Proving the ground-state spin of a wheel with 6 spokes as a site energy varies

The seven sites have one orbital each, and the 12 bonds are 1–2–…–7, 1–6, 1–7, 2–7, 3–7, 4–7 and 5–7. The Hamiltonian is H = −t Σ hᵢⱼ + Σ εᵢnᵢ + U Σ nᵢ↑nᵢ↓, where hᵢⱼ = Σσ (c†ᵢσ cⱼσ + h.c.) hops along a bond. Here t = −1 and U = 8, so energies are in units of |t|. The site energy εᵢ is 1 on sites 1, 2, 3, 4, 5 and 6, and 0 elsewhere.

Let H(λ) be this Hamiltonian with the energy of sites 1, 2 and 3 lowered by λ. E(S) is the finite model's lowest energy with four electrons and total spin S. Which spin is lowest at each point of 0.5 ≤ λ ≤ 3?

Lower bounds are rounded down, intervals where the spin is proved are rounded inwards, and those that contain a crossing outwards. Percentages come from the printed intervals.

Values on a grid prove nothing in between, but each E is a minimum of functions linear in λ, and so is concave. It therefore lies above the chord through any two lower bounds, between their points, and below the straight line ⟨H(λ)⟩ of any one trial state, whose slope is that state's occupation of the shifted sites, with a minus sign. The lower bounds below come from verified Cholesky factorizations (the numbers of multiplets are 210 for S = 1 and 35 for S = 2; 0.2 s in all), and the lines from the lowest state at each point, rounded upwards.

λ | E(1) ≥ | line above E(1) | E(2) ≥ | line above E(2) | other spins ≥
0.5 | −3.1674 | −2.2586 − 1.8174λ | −3.2238 | −2.3307 − 1.7858λ | −2.9480
1 | −4.1251 | −2.1142 − 2.0108λ | −4.1566 | −2.2132 − 1.9433λ | −3.8835
1.3 | −4.7450 | −1.9875 − 2.121λ | −4.7530 | −2.1119 − 2.0315λ | −4.4908
1.4 | −4.9589 | −1.9382 − 2.1575λ | −4.9576 | −2.0736 − 2.0599λ | −4.7016
1.5 | −5.1765 | −1.8853 − 2.194λ | −5.1650 | −2.0329 − 2.0879λ | −4.9169
2 | −6.3192 | −1.5654 − 2.3768λ | −6.2431 | −1.7959 − 2.2235λ | −6.0627
3 | −8.8607 | −0.8141 − 2.6821λ | −8.5946 | −1.1737 − 2.4736λ | −8.6613

The lines above E(1) from λ = 2 and 3 meet at λ ≈ 2.46086, at a height of −7.4144. The nearest rival chord, under E(2), is at −7.3268 there and clears both ends too, so S = 1 on that whole interval. Between λ = 1.3 and 1.4, the chord under E(1) minus the line −2.1119 − 2.0315λ above E(2) goes from 0.00785 to −0.0029, which gives S = 2 from 1.3 up to 1.373. Between λ = 1.4 and 1.3, the chord under E(2) minus the line −1.9382 − 2.1575λ above E(1) goes from 0.0011 to −0.01005, which gives S = 1 from 1.4 down to 1.391. The points were chosen one at a time, each near the middle of a long stretch that was still open. Using every interval's chords and the lines from its two ends, they decide this much:

point added | proved | share of the range left open
0.5 and 3 | S = 2 on (0.5, 0.61); S = 1 on (2.51, 3) | 76%
2 | S = 2 on (0.5, 0.67); S = 1 on (1.8, 3) | 45%
1 | S = 2 on (0.5, 1.12); S = 1 on (1.74, 3) | 25%
1.5 | S = 2 on (0.5, 1.19); S = 1 on (1.44, 3) | 10%
1.3 | S = 2 on (0.5, 1.36); S = 1 on (1.42, 3) | 2.4%
1.4 | S = 2 on (0.5, 1.381); S = 1 on (1.391, 3) | 0.40%

The quintet and the triplet cross somewhere in 1.381 ≤ λ ≤ 1.391. At λ = 1.4 their lines' slopes are −2.0599 and −2.1575, so raising λ favours the triplet.